²⁷Ne in the d5/2–s1/2–d3/2 shell model with a quadrupole force, spin 5/2

²⁷Ne is modelled as two protons and nine neutrons outside an inert ¹⁶O core, in the finite basis of the orbits 0d5/2, 1s1/2 and 0d3/2 at ε = 0, 0.9 and 5.1 MeV. They interact only through the force −0.2 MeV·(r₁r₂/b²)² P₂(cos θ₁₂) between distinct nucleons, for oscillator orbitals of length b. Bound E, the lowest of the 400 levels with spin I = 5/2.

After allowing for any numerical error, bounds are rounded outwards (lower ones down, upper ones up). Gaps come from the printed numbers, and each set of other percentages is rounded to sum to 100%, counting any unlisted rest.

Diagonal elements of the interaction V, in MeV:
d5/2–d5/2, J = 0…5: −0.56, −0.37, −0.06, 0.23, 0.28, −0.20
d5/2–s1/2, J = 2, 3: 0.08, −0.40 (T = 0) and −0.08, 0.40 (T = 1)
d5/2–d3/2, J = 1…4: −0.43, 0.15, 0.22, −0.20 (T = 0) and −0.35, −0.04, 0.40, −0.08 (T = 1)
s1/2–s1/2, J = 0, 1: 0, 0
s1/2–d3/2, J = 1, 2: −0.40, −0.08 (T = 0) and 0.40, 0.08 (T = 1)
d3/2–d3/2, J = 0…3: −0.49, −0.10, 0.29, −0.10
Between J = 0 pairs in d5/2, s1/2, d3/2, V ≈ [−0.56, −0.69, −0.17; −0.69, 0, −0.57; −0.17, −0.57, −0.49].

Average over all determinants of protons (d5/2)², neutrons (d5/2)⁶ (s1/2)² (d3/2)¹. Pair counts times means of the unrounded V, isospin 0 then 1, are 7·(−0.080) + 21·0.112 for d5/2–d5/2, 2·(−0.200) + 14·0.200 for d5/2–s1/2, 1·(−0.035) + 7·0.035 for d5/2–d3/2 and 2·0.200 for s1/2–d3/2, with a mean of 0 for the other pair. With Σε = 6.9, this centroid, taken without regard to spin, is 11.70.

H is the sum over 55 pairs of V + (ε₁ + ε₂)/10, whose lowest eigenvalues, with their (J, T), are at least −1.101 (0, 1), −1.035 (1, 0), −0.811 (3, 0) and −0.682 (2, 1). So E ≥ 55·(−1.101) ≥ −60.56. By Sasaki's bound one pair state holds at most (11 − 1)/2 = 5 pairs, so filling the multiplets gives E ≥ 15·(−1.101) + 15·(−1.035) + 25·(−0.811) ≥ −52.32.

Minimizing ⟨H⟩ over two-body density matrices that obey necessary conditions gives a lower bound. Coupled to good angular momentum, the matrix has 63 entries, with ⟨I²⟩ = 35/4 (which fixes the spin only on average) and ⟨T²⟩ ≥ 63/4. D, Q and G require ⟨O†O⟩ ≥ 0 for O = aa, a†a† and a†a, and T1 and T2 require ⟨O†O + OO†⟩ ≥ 0 for a†a†a† and a†a†a, in blocks labelled by the rank and isospin of O. Where a row's optimum clearly violates a block not yet imposed, one is named. The last row gives up isospin averaging, to fix exactly Z = 2 valence protons.
conditions | blocks, largest size | E ≥ | gap | violated eigenvalue | time
D | 10, 5 | −32.28 | 4529% | G(1, 0): −9.5 | 30 ms
DQ | 20, 5 | −27.39 | 4015% | G(1, 0): −4.5 | 50 ms
DG | 22, 8 | 3.13 | 802% | Q(3, 0): −0.25 | 80 ms
DQG | 32, 8 | 6.84 | 412% | T2(3/2, 1/2): −0.20 | 80 ms
+T1 | 45, 22 | 8.24 | 264% | T2(1/2, 1/2): −0.058 | 0.2 s
+T2 | 60, 66 | 8.55 | 232% | – | 0.9 s
+sharp Z | 64, 130 | 9.94 | 85% | – | 15 s
From above, diagonalization (1,395 states, 0.4 s) gives 10.75. So 9.94 ≤ E ≤ 10.75 MeV, with the lower bound from the +sharp Z row, whose own certificate isn't printed. Gaps to that upper bound are shares of 0.95 MeV, the trial state's gain below the centroid.

In the trial state, the DQG certificate's squares make up its gap of 3.91 MeV (G 56%, D 31%, Q 13%). Of its 12 G blocks, these matter most. Listed, from unrounded values, are the lowest eigenvalue at the DQ optimum, the MeV lost if the block is dropped, its squares' value in the trial state, and the main transitions in its leading square (where that is well determined).
block | eigenvalue | loss | value | transitions
(1, 0) | −4.50 | 4.6 | 0.36 | 77% d3/2→d5/2, 16% d3/2→d3/2, 4% s1/2→s1/2
(2, 0) | −2.90 | 4.2 | 0.38 | 57% d3/2→d5/2, 21% d5/2→d5/2, 7% d3/2→s1/2
(3, 0) | −2.57 | 3.7 | 0.70 | 28% s1/2→d5/2, 27% d5/2→d5/2, 25% d5/2→s1/2
(0, 0) | 1.99 | 0.20 | 0.19 | –
(1, 1) | −1.43 | 0.099 | 0.56 | 63% d3/2→d5/2, 24% s1/2→s1/2, 7% d5/2→d3/2
(4, 0) | −1.62 | 0.029 | 0.01 | 91% d3/2→d5/2, 8% d5/2→d5/2

The orbits' occupations (uncertified), and the number of pairs in the fullest J = 0 isotriplet:
optimum | d5/2 | s1/2 | d3/2 | pairs
DQ | 6.00 | 2.00 | 3.00 | 30.20
DQG | 6.67 | 2.14 | 2.19 | 1.51
+T1 | 7.48 | 2.05 | 1.47 | 1.82
+T2 | 7.63 | 2.10 | 1.27 | 1.63
diagonalization | 7.90 | 1.97 | 1.13 | 1.34

With ⟨H⟩ ≤ 10.75 added, the last rung proves that the lowest state has, on average, 6.88 to 8.01 nucleons in d5/2, 1.55 to 2.97 in s1/2 and 0.99 to 1.68 in d3/2.